A one-dimensional cluster A₃B₂ with contact forces

The real line holds three bosons A of mass 5 and two bosons B of mass 1. H = Σpᵢ²/2mᵢ + Σgᵢⱼδ(xᵢ − xⱼ) over ten pairs (ħ = 1), where g(AA) = −1, g(AB) = −1 and g(BB) = 0. Is A₃B₂ stable, and where is the bottom E of its spectrum?

Decimal bounds, including those on the margin of stability, are rounded outwards (lower ones down, upper ones up). Percentages come from the printed bounds.

A pair of reduced mass μ has the cusp exp(−κ|x|), with κ = −μg: κ(AA) = 1 × 5/2 = 5/2, κ(AB) = 1 × 5/6 = 5/6 and κ(BB) = 0 × 1/2 = 0. So A₂ is bound at −½ × 5/2 × 1 = −5/4 and AB is bound at −½ × 5/6 × 1 = −5/12.

Hall–Post: the internal kinetic energy is the sum of the pairs' relative ones with weights (mᵢ + mⱼ)/17, and each weight divides that pair's energy. That gives E ≥ −3 × (5/4)/(10/17) − 6 × (5/12)/(6/17) = −323/24 ≥ −13.4584.

Barta: E is at least the least Hψ/ψ of any positive ψ. The product ψ of the ten cusps cancels every δ, and decays in each gap at the rate a = Σκ of the pairs spanning it. With vᵢ = −∂ᵢ ln ψ/mᵢ, the six orderings up to reflection have
ordering | a | v | Hψ/ψ = −Σ½mv² | probability
AAABB | 20/3, 25/3, 5, 5/2 | −4/3, −1/3, 2/3, 5/2, 5/2 | −40/9 − 5/18 − 10/9 − 25/8 − 25/8 = −145/12 | 162/613
AABAB | 20/3, 25/3, 15/2, 5/2 | −4/3, −1/3, 5/6, 1, 5/2 | −40/9 − 5/18 − 25/72 − 5/2 − 25/8 = −385/36 | 108/613
AABBA | 20/3, 25/3, 15/2, 20/3 | −4/3, −1/3, 5/6, 5/6, 4/3 | −40/9 − 5/18 − 25/72 − 25/72 − 40/9 = −355/36 | 81/1226
ABAAB | 20/3, 15/2, 15/2, 5/2 | −4/3, −5/6, 0, 1, 5/2 | −40/9 − 25/72 − 5/2 − 25/8 = −125/12 | 120/613
ABABA | 20/3, 15/2, 15/2, 20/3 | −4/3, −5/6, 0, 5/6, 4/3 | −40/9 − 25/72 − 25/72 − 40/9 = −115/12 | 45/1226
BAAAB | 5/2, 15/2, 15/2, 5/2 | −5/2, −1, 0, 1, 5/2 | −25/8 − 5/2 − 5/2 − 25/8 = −45/4 | 160/613
The least value, in AAABB, proves E ≥ −145/12 ≥ −12.0834. The probabilities go as 1/Πa, halved for ABABA and BAAAB with no separate mirror image, and averaging gives E ≤ −13555/1226 ≤ −11.0562.

The v need not be a gradient. Squaring ∂ᵢ + mᵢvᵢ proves E ≥ −max Σ½mv² whenever the separation speeds of two neighbours, before and after their exchange, add up to at least −2g: 2 for AA, 2 for AB and 0 for BB. The optimum rounds to this, with v reversed and negated in mirror images.
ordering | v | Σ½mv²
AAABB | −1.31, −0.31, 0.69, 2.32, 2.32 | 11.10315
AABAB | −1.36, −0.36, 0.71, 1.08, 2.41 | 11.0201
AABBA | −1.38, −0.38, 0.79, 0.79, 1.46 | 11.0751
ABAAB | −1.41, −0.88, 0.05, 1.05, 2.44 | 11.09675
ABABA | −1.44, −0.83, 0, 0.83, 1.44 | 11.0569
BAAAB | −2.47, −1, 0, 1, 2.47 | 11.1009
In AAABB, for instance, AA has 2 × 1 = 2, AB has 1.63 + 0.37 = 2 with AABAB and BB has 2 × 0 = 0. Hence E ≥ −11.10315.

For an upper bound, let the rate in a gap depend freely on the two groups that it separates: a = 6.8 for A–A₂B₂, 2.4 for B–A₃B, 8.4 for A₂–AB₂, 7.6 for AB–A₂B and 4.8 for B₂–A₃.
ordering | probability | v | Σ½mv² | contacts Σga
AAABB | 0.2729 | −1.36, −0.32, 0.72, 2.4, 2.4 | 11.94 | −6.8 − 8.4 − 4.8 = −20
AABAB | 0.1723 | −1.36, −0.32, 0.8, 1.04, 2.4 | 10.78 | −6.8 − 8.4 − 7.6 − 2.4 = −25.2
AABBA | 0.0608 | −1.36, −0.32, 0.8, 0.8, 1.36 | 10.14 | −6.8 − 8.4 − 6.8 = −22
ABAAB | 0.1905 | −1.36, −0.8, 0, 1.04, 2.4 | 10.53 | −6.8 − 7.6 − 7.6 − 2.4 = −24.4
ABABA | 0.0336 | −1.36, −0.8, 0, 0.8, 1.36 | 9.888 | −6.8 − 7.6 − 7.6 − 6.8 = −28.8
BAAAB | 0.2699 | −2.4, −1.04, 0, 1.04, 2.4 | 11.17 | −2.4 − 7.6 − 7.6 − 2.4 = −20
The unrounded entries give E ≤ −11.0676, and sums of 3, 8 and 24 such functions, with identical particles told apart and then symmetrized, give −11.0710, −11.0731 and −11.0741 (3.8 s).

Against E ≤ −11.0741, relative gaps are 22% for Hall–Post, 9.1% for Barta and 0.090% for the unrounded v, whose bound is −11.0841 (20 ms). Uncertified, the optimum's multipliers (and the trial state) give probability 0.291 (0.281) to AAABB, 0.265 (0.263) to BAAAB and 0.185 (0.189) to ABAAB, the trial state's three likeliest orderings, while ⟨δ⟩ is 3.73 (3.74) for AA, 1.83 (1.82) for AB and 1.13 (1.14) for BB.

The same bound on the fragments gives thresholds of at least −8.0145 for B + A₃B, −5 for B₂ + A₃, at least −4.1233 for A + A₂B₂, at least −3.0891 for AB + A₂B and at least −2.0893 for A₂ + AB₂. So A₃B₂ is stable, by at least 3.0596, or about 28% of |E|.